Ground-state phase diagram of the Ising model on the compressed body-centred tetragonal lattice

The infinite compressed body-centred tetragonal lattice consists of the integer points (x, y, z) with all three coordinates even or all odd, with metric R² = 2x² + 2y² + z². Each site has a spin σ = ±1, and H = Σ J σᵢσⱼ − Σ h σᵢ, counting each pair once, with couplings labelled by symmetry class.

class | R² | example | pairs per site
1 | 4 | (0,0,0) to (0,0,2) | 1
2 | 5 | (0,0,0) to (1,1,1) | 4
4 | 12 | (0,0,0) to (2,0,2) | 4

Bound the ground-state energy per site, E₀, for all real J₁, J₂, J₄ and h.

With spatial averages M = ⟨σ⟩ and C = ⟨σᵢσⱼ⟩, the energy per site is E = −hM + J₁C₁ + 4J₂C₂ + 4J₄C₄. An inequality that holds in every state of a small cluster can be averaged over all the cluster's symmetry images. That makes it a linear constraint on these moments in any configuration, periodic or not. Below, a, b, c, … are the values on a cluster's sites, in order, and brackets give the classes of their pairs. A star marks the image under reversal of all spins.

On the pair a (0,0,0), b (2,0,2) [in class 4], L₁ = ⟨(1−a)(1−b)⟩ = 1 − 2M + C₄ ≥ 0.
On (0,0,0), (1,1,1) [in class 2], L₂ = ⟨(1−a)(1−b)⟩ = 1 − 2M + C₂ ≥ 0.
On (0,0,0), (0,0,2) [in class 1], L₃ = ⟨(1−a)(1−b)⟩ = 1 − 2M + C₁ ≥ 0.
On the triangle a (0,0,0), b (1,1,1), c (2,0,2) [ab, bc in class 2; ac in 4], ⟨(a−b+c)²⟩ = 3 − 4C₂ + 2C₄ ≥ 1, as the sum is odd, so L₄ = 1 − 2C₂ + C₄ ≥ 0.
On the sites of L₄, (a+b+c)² ≥ 1 gives L₅ = 1 + 2C₂ + C₄ ≥ 0.
On (0,0,0), (1,1,1), (0,0,2) [ac in 1; ab, bc in 2], (a−b+c)² ≥ 1 gives L₆ = 1 + C₁ − 2C₂ ≥ 0.
On the sites of L₆, (a+b+c)² ≥ 1 gives L₇ = 1 + C₁ + 2C₂ ≥ 0.
On a (0,0,0), b (2,0,0), c (1,−1,1), d (1,1,1), e (0,0,2), add these lines, whose means follow the arrows:
  −(b + c + d + e) → −4M
  −ae → −C₁
  bc + bd + ce + de → 4C₂
  2be → 2C₄
  cd − ab → 0, in a further class 3, with R² = 8
Over 2⁵ states the least sum is −3, so L₈ = 3 − 4M − C₁ + 4C₂ + 2C₄ ≥ 0.
On the sites of L₈, add:
  −(a + c + d + e) → −4M
  2ae → 2C₁
  ac + ad + ce + de → 4C₂
  −be → −C₄
  cd − ab → 0, in class 3
Over 2⁵ states the least sum is −3, so L₉ = 3 − 4M + 2C₁ + 4C₂ − C₄ ≥ 0.

These and their starred images, with the obvious 1 − C₁ ≥ 0 and 1 − C₄ ≥ 0, enclose a polytope with 12 vertices, listed here up to reversal. As E is linear, its least value at a vertex bounds E₀ from below.

vertex | k with Lₖ = 0 | M | C₁ | C₂ | C₄ | E
I | 1, 2, 3, 4, 6 | 1 | 1 | 1 | 1 | J₁ + 4J₂ + 4J₄ − h
II | 1, 1*, 4, 5, 8, 8* | 0 | 1 | 0 | −1 | J₁ − 4J₄
III | 2, 2*, 5, 7, 8, 8*, 9, 9* | 0 | 1 | −1 | 1 | J₁ − 4J₂ + 4J₄
IV | 1, 2, 3, 5, 7, 8, 9 | 1/3 | −1/3 | −1/3 | −1/3 | (−J₁ − 4J₂ − 4J₄ − h)/3
V | 1, 2, 8 | 1/2 | 1 | 0 | 0 | (2J₁ − h)/2
VI | 2, 3, 9 | 1/2 | 0 | 0 | 1 | (8J₄ − h)/2
VII | 3, 3*, 6, 7, 9, 9* | 0 | −1 | 0 | 1 | 4J₄ − J₁
VIII | 1, 1*, 3, 3*, 4, 5, 6, 7 | 0 | −1 | 0 | −1 | −J₁ − 4J₄

Periodic structures realize these:
I: σ = +1 everywhere.
II: σ = −1 only where x − y ≡ 0 mod 4 (2-site cell).
III: σ = −1 only where x ≡ 0 mod 2 (2-site cell).
IV: σ = −1 only where z ≡ 0 mod 3 (3-site cell).
V: σ = −1 only at (0,0,0), with periods (0,0,2), (2,2,0), (2,−2,0) (4-site cell).
VI: σ = −1 only where x + y + z ≡ 0 mod 4 (4-site cell).
VII: σ = −1 only where x + y + z ≡ 0, 1 mod 4 (4-site cell).
VIII: σ = −1 only where z ≡ 0, 1 mod 4 (4-site cell).

As all 12 are realized, the bound is always exact. A realized vertex is a ground state wherever no adjacent vertex (in brackets) is lower, for example:
VI: 2J₁ + 8J₂ ≥ h (I), 2J₁ + h ≥ 8J₂ (III), h ≥ 2J₁ + 8J₂ + 32J₄ (IV), h ≥ 2J₁ (VII).
VII: 2J₁ + 4J₂ ≥ h (I), 2J₁ + 4J₂ + h ≥ 0 (I*), J₁ ≥ 2J₂ (III), 2J₁ ≥ 4J₂ + 16J₄ + h (IV), 2J₁ + h ≥ 4J₂ + 16J₄ (IV*), 2J₁ ≥ h (VI), 2J₁ + h ≥ 0 (VI*), J₄ ≤ 0 (VIII).
VIII: 2J₁ + 4J₂ + 8J₄ ≥ h (I), 2J₁ + 4J₂ + 8J₄ + h ≥ 0 (I*), J₁ ≥ 0 (II), 2J₁ + 8J₄ ≥ 4J₂ + h (IV), 2J₁ + 8J₄ + h ≥ 4J₂ (IV*), J₄ ≥ 0 (VII).

The last table starts from the box in which each moment has its own range, and admits the Lₖ by cluster size. It counts the region's vertices and those that a structure realizes. The searches whose results were kept took 0.07 s, with candidate clusters and inequalities already listed.

inequalities | vertices | realized | relative volume
none | 16 | 2 | 8.00
up to 2 sites | 9 | 3 | 2.00
up to 3 sites | 12 | 8 | 1.04
up to 5 sites | 12 | 12 | 1.00